Order of two Bloch levels at M in a hexagonal lattice with space group P6̄2c

A particle in the infinite continuum has H = −∇² + V, with

V = 0.4 C₁ + 0.3 C₂ + 0.4 C₃
C₁ = [sin x − sin y − sin(x − y)] sin z
C₂ = cos(2x − y) + cos(x − 2y) + cos(x + y)
C₃ = sin(2x − y) − sin(x − 2y) − sin(x + y)

The coordinates are the phases bᵢ·r of the cell's reciprocal basis, so ∇² = ∂x² + ∂x∂y + ∂y² + 1.5∂z², with energies in units of ħ²b₁²/2m. Reciprocal vectors G = (h, j, l) have integer entries, and |G|² = h² + hj + j² + 1.5l².

At Bloch vector k = (1/2, 0, 0), sector A is even under (x, y, z) → (−x, −x + y, z + π) and (−x, −x + y, −z). Sector B is even under (x, y, −z + π), and odd under (−x, −x + y, z + π). Bound their lowest levels, E_A and E_B, and Δ = E_B − E_A.

Bounds are rounded outwards (lower ones down, upper ones up), and each term in a sum's upper bound is rounded up. Percentages and bounds on Δ come from the printed numbers.

Term by term V ≥ −(0.4×3 + 0.3×3 + 0.4×3) = −3.3, and subdividing the cell proves V ≥ v = −1.58.

Sector A has symmetrized waves of kinetic energy 0.25, 0.75, 0.75, …, of which ten are needed.

function | kinetic energy t | mean square
f₁ = cos(x/2) | 0.25 | 1/2
f₂ = cos(3x/2 − y) + cos(x/2 + y) | 1.75 | 1
f₃ = sin(3x/2 − y) − sin(x/2 + y) | 1.75 | 1
f₄ = sin(x/2) sin z | 1.75 | 1/4
f₅ = sin(3x/2 − y) sin z + sin(x/2 + y) sin z | 3.25 | 1/2
f₆ = cos(3x/2 − 2y) + cos(x/2 − 2y) | 3.25 | 1
f₇ = sin(3x/2 − 2y) + sin(x/2 − 2y) | 3.25 | 1
f₈ = sin(3x/2) sin z | 3.75 | 1/4
f₉ = cos(5x/2 − y) + cos(3x/2 + y) | 4.75 | 1
f₁₀ = sin(5x/2 − y) − sin(3x/2 + y) | 4.75 | 1

C₁f₁ = (1/2) f₄ − (1/2) f₅ + (1/2) f₈
C₂f₁ = (1/2) f₂ + (1/2) f₆ + (1/2) f₉
C₃f₁ = (1/2) f₃ − (1/2) f₇ + (1/2) f₁₀
Vf₁ = 0.15 f₂ + 0.2 f₃ + 0.2 f₄ − 0.2 f₅ + 0.15 f₆ − 0.2 f₇ + 0.2 f₈ + 0.15 f₉ + 0.2 f₁₀

So f₁ has energy θ = 0.25, and squared couplings (after normalization) w₂ = 0.15²×2 = 0.045, w₃ = 0.2²×2 = 0.08, w₄ = 0.2²/2 = 0.02, w₅ = 0.2² = 0.04, w₆ = 0.15²×2 = 0.045, w₇ = 0.2²×2 = 0.08, w₈ = 0.2²/2 = 0.02, w₉ = 0.15²×2 = 0.045 and w₁₀ = 0.2²×2 = 0.08. W = V − v is nonnegative with mean 1.58 in f₁, so Cauchy–Schwarz gives W ≥ |Wf₁⟩⟨Wf₁|/⟨f₁, Wf₁⟩ (Aronszajn). This rank-one term lifts the lowest level of −∇² + v from −1.33 to at least E, for any E between that and the next level, −0.83, at which Σ w/(t + v − E) ≤ 1.58²/(E + 1.33) − 1.58. At E = −0.84 the left side is 0.145/1.01 + 0.165/2.51 + 0.02/3.01 + 0.125/4.01 ≤ 0.144 + 0.066 + 0.007 + 0.032 = 0.249 and the right is at least 3.514, so E_A ≥ −0.84. V averages −0.15 in f₃, so f₁ + u f₃ has energy (0.25 + 0.8 u + 3.2 u²)/(1 + 2 u²), and u = −0.14 gives E_A ≤ 0.20.

Sector B starts at t = 0.25, 1.75, 1.75, …, of which eleven are needed.

function | t | mean square
g₁ = sin(x/2) | 0.25 | 1/2
g₂ = cos(3x/2 − y) − cos(x/2 + y) | 1.75 | 1
g₃ = sin(3x/2 − y) + sin(x/2 + y) | 1.75 | 1
g₄ = cos(x/2) sin z | 1.75 | 1/4
g₅ = cos(x/2 − y) sin z | 2.25 | 1/4
g₆ = cos(3x/2 − y) sin z + cos(x/2 + y) sin z | 3.25 | 1/2
g₇ = cos(3x/2 − 2y) − cos(x/2 − 2y) | 3.25 | 1
g₈ = sin(3x/2 − 2y) − sin(x/2 − 2y) | 3.25 | 1
g₉ = cos(3x/2) sin z | 3.75 | 1/4
g₁₀ = cos(5x/2 − y) − cos(3x/2 + y) | 4.75 | 1
g₁₁ = sin(5x/2 − y) + sin(3x/2 + y) | 4.75 | 1

C₁g₁ = (1/2) g₄ − g₅ + (1/2) g₆ − (1/2) g₉
C₂g₁ = −(1/2) g₃ + (1/2) g₈ + (1/2) g₁₁
C₃g₁ = (1/2) g₂ + (1/2) g₇ − (1/2) g₁₀
Vg₁ = 0.2 g₂ − 0.15 g₃ + 0.2 g₄ − 0.4 g₅ + 0.2 g₆ + 0.2 g₇ + 0.15 g₈ − 0.2 g₉ − 0.2 g₁₀ + 0.15 g₁₁

Here θ = 0.25, and w₂ = 0.2²×2 = 0.08, w₃ = 0.15²×2 = 0.045, w₄ = 0.2²/2 = 0.02, w₅ = 0.4²/2 = 0.08, w₆ = 0.2² = 0.04, w₇ = 0.2²×2 = 0.08, w₈ = 0.15²×2 = 0.045, w₉ = 0.2²/2 = 0.02, w₁₀ = 0.2²×2 = 0.08 and w₁₁ = 0.15²×2 = 0.045. Now W has mean 1.58, and E = −0.2 lies between −1.33 and 0.17. The sum is 0.145/0.37 + 0.08/0.87 + 0.165/1.87 + 0.02/2.37 + 0.125/3.37 ≤ 0.392 + 0.092 + 0.089 + 0.009 + 0.038 = 0.620, against 1.58²/1.13 − 1.58 ≥ 0.629, so E_B ≥ −0.2. V averages −0.15 in g₂, so g₁ + u g₂ has energy (0.25 + 0.8 u + 3.2 u²)/(1 + 2 u²), and u = −0.14 gives E_B ≤ 0.20.

So far −0.4 ≤ Δ ≤ 1.04, which leaves the order open. Now let P project on a sector's n functions of least kinetic energy, listed above or not. Ritz's upper bound ignores the rest. Schur's lower bound keeps the couplings to them, but lowers V to −1.58 among them. Aronszajn's lowers W = V + 1.58 ≥ 0 to WP(PWP)⁻¹PW, and also bounds the second level, which Temple's inequality needs.

sector | n | Ritz (upper) | Schur | Aronszajn | Temple | (upper − best lower)/splitting | time
A | 1 | 0.25 | −0.84 | −0.84 | no bound | 6219% | 4 ms
A | 3 | 0.25 | −0.25 | −0.18 | no bound | 2453% | 4 ms
A | 7 | 0.15 | −0.03 | 0.00 | −2.74 | 856% | 5 ms
A | 16 | 0.0528 | 0.0468 | 0.0472 | −0.0939 | 32% | 6 ms
A | 40 | 0.04869 | 0.04796 | 0.04798 | 0.02017 | 4.1% | 11 ms
A | 89 | 0.0480576 | 0.0480528 | 0.0480529 | 0.0477249 | 0.027% | 25 ms
A | 199 | 0.04805322 | 0.04805320 | 0.04805320 | 0.04805233 | 0.00011% | 93 ms
B | 1 | 0.25 | −0.29 | −0.20 | no bound | 2567% | 6 ms
B | 4 | 0.16 | −0.10 | −0.06 | −0.66 | 1255% | 4 ms
B | 11 | 0.068 | 0.015 | 0.019 | −0.070 | 280% | 5 ms
B | 29 | 0.0321 | 0.0302 | 0.0303 | 0.0211 | 10% | 10 ms
B | 66 | 0.030570 | 0.030520 | 0.030521 | 0.030050 | 0.28% | 19 ms
B | 146 | 0.03052540 | 0.03052529 | 0.03052529 | 0.03052355 | 0.00063% | 58 ms

Hence −0.01752793 ≤ Δ ≤ −0.01752780, and B is lower. Among all the levels at this k (uncertified), E_A is band 2 and E_B is band 1.

First-order perturbation theory gives Δ = 0, missing the splitting. Second order gives 0.25 − 0.145/1.5 − 0.165/3 − 0.02/3.5 − 0.125/4.5 ≈ 0.06484 for A, which is provably too high, by about 96% of |Δ|. For B it gives 0.25 − 0.145/1.5 − 0.08/2 − 0.165/3 − 0.02/3.5 − 0.125/4.5 ≈ 0.02484, which is provably too low, by about 32% of |Δ|.

Against E_B ≈ 0.0305, at n = 11 the Ritz value, 0.0673, is 0.0368 too high and the Schur bound, 0.0155, is 0.0150 too low. The omitted part of the state has mean kinetic energy 4.9 and mean potential −0.3 (uncertified), where the bound assumes −1.58. Giving every omitted function the least of their kinetic energies, 3.75, makes the Schur bound −0.0139, which multiplies its error by 3.0. Using the floor −3.3 instead makes the Schur bound −0.0496, which multiplies its error by 5.3.